12 + 5 unequal charges on the sphere S² with the Coulomb repulsion 1/r

17 classical particles lie on the unit sphere in ℝ³: 12 of kind A with charge q = 1 and 5 of kind B with charge q = 4. A pair at chord distance r has the energy qq′ times 1/r. Enclose the lowest total energy E₀.

Bounds are rounded outwards (lower ones down, upper ones up). Unless stated otherwise, gaps come from the printed bounds.

With t = x·y = 1 − r²/2, two unit charges have f(t) = 1/(2 − 2t)^(1/2). The zonal polynomials of S² are P₁ = t, P₂ = (3t² − 1)/2, P₃ = (5t³ − 3t)/2, P₄ = (35t⁴ − 30t² + 3)/8, … By the addition theorem, Σ_ij z_i z_j P_k(t_ij) ≥ 0 for any weights z.

First take z = q. Then any h = Σ c_k P_k ≤ f with c₁, c₂, … ≥ 0 gives E₀ ≥ [1024c₀ − 92h(1)]/2, as Σq = 32 and Σq² = 92. That is the Delsarte–Yudin problem for M = 256/23 ≈ 11.13 equal particles. If their low multipoles vanished, a particle's partners would have Σ t^j = M⟨t^j⟩ − 1, with the uniform average ⟨t^j⟩, that is −1, 2.7101, −1, 1.2261, −1, … The best h of degree m touches f at the nodes t of their Gauss or Radau rule, with weights w, and proves 46 Σ w f. The table uses the unrounded t and w.
m | t (w) | f(t) | lower bound
1 | −0.099 (10.13) | 0.6746 | 314.3
2 | −1 (2.44), 0.187 (7.69) | 0.5000, 0.7844 | 333.5
3 | −0.650 (4.65), 0.369 (5.48) | 0.5505, 0.8903 | 342.16
4 | −1 (0.84), −0.482 (4.47), 0.415 (4.82) | 0.5000, 0.5808, 0.9242 | 343.63

A single h touches f at the same t for all pairs, whatever their charges. Instead give pairs of the kinds a and b their own h_ab = c_ab + Σ G_k[a, b] P_k ≤ f. If the matrices G_k are positive semidefinite, each multipole term T_k = ½ Σ_ij q_i q_j G_k[a_i, a_j] P_k(t_ij) is nonnegative, and E is a constant plus Σ_pairs qq′(f − h_ab) + Σ T_k. A certificate of degree 4, checked in interval arithmetic, is
h_AA = 0.85249 + 0.6211 P₁ + 0.4117 P₂ + 0.2517 P₃ + 0.1085 P₄
h_AB = 0.83454 + 0.5333 P₁ + 0.2919 P₂ + 0.1271 P₃ + 0.0339 P₄
h_BB = 0.80584 + 0.458 P₁ + 0.207 P₂ + 0.0655 P₃ + 0.0106 P₄
The G_k pass an exact positivity test, with determinants 5.5×10⁻⁵, 1.6×10⁻⁵, 0.00033, 8.9×10⁻⁷. The constant is qq′c_ab for each pair, less ½q² Σ_k G_k[a, a] for each particle:
E₀ ≥ 66 × 0.85249 + 240 × 0.83454 + 160 × 0.80584 − 6 × 1.393 − 40 × 0.7411 = 347.48634.

Semidefinite programs give the best certificates. The middle columns are the dual optimum's nearest shell with at least 0.05 partners, as t (partners), and are uncertified.
degree | A around A | A around B | B around B | lower bound | seconds
1 | 0.026 (11) | −0.074 (12) | −0.185 (4) | 314.9 | 0.08
2 | 0.363 (9.21) | 0.22 (8.41) | 0.047 (3.34) | 334.8 | 0.1
4 | 0.692 (4.67) | 0.455 (5.41) | 0.163 (2.58) | 347.50 | 0.2
5 | 0.745 (3.36) | 0.474 (5.78) | 0.135 (2.45) | 348.57 | 0.2
7 | 0.755 (2.18) | 0.523 (5.94) | 0.201 (1.18) | 349.385 | 0.3
12 | 0.751 (2.09) | 0.531 (5.93) | 0.212 (0.93) | 349.450 | 0.6
20 | 0.75 (2.08) | 0.531 (5.93) | 0.212 (0.92) | 349.450 | 1.1

The best of 800 numerical descents (point group C3v) has its nearest pairs in these ranges (up to four in a row).
pairs | t (partners) | energy of all such pairs
A around A | 0.78 to 0.77 (1.5), 0.68 to 0.64 (1), 0.29 (1), 0.04 to −0.06 (2.5) | 53.541
A around B | 0.57 to 0.53 (4.2), 0.46 (1.2), 0.1 (0.6), −0.1 to −0.11 (1.8) | 190.608
B around B | 0.22 (1.2), −0.22 (1.2), −0.43 (1.2), −1 (0.4) | 105.496
So 349.450 ≤ E₀ ≤ 349.645. Relative to the correlation energy (the 116.4 saved over random positions), the gap is 5.2% with a single h of degree 4, and with matrices 30% at degree 1, 13% at 2, 1.8% at 4, 0.92% at 5, 0.22% at 7, 0.17% at 12 and 0.17% at 20.

From unrounded values, the last gap comes from f − h on AB pairs (25%), f − h on AA pairs (17%), T₇ (13%), T₁ (12%) and other terms, each no larger (33% in all). In the degree-20 certificate, the top eigenvectors of G₁, G₂, …, times the charges, weight a B 3.27, 2.58, 1.77, 0.9, 0.01, −0.82, −1.52 times as much as an A, against the charge ratio 4.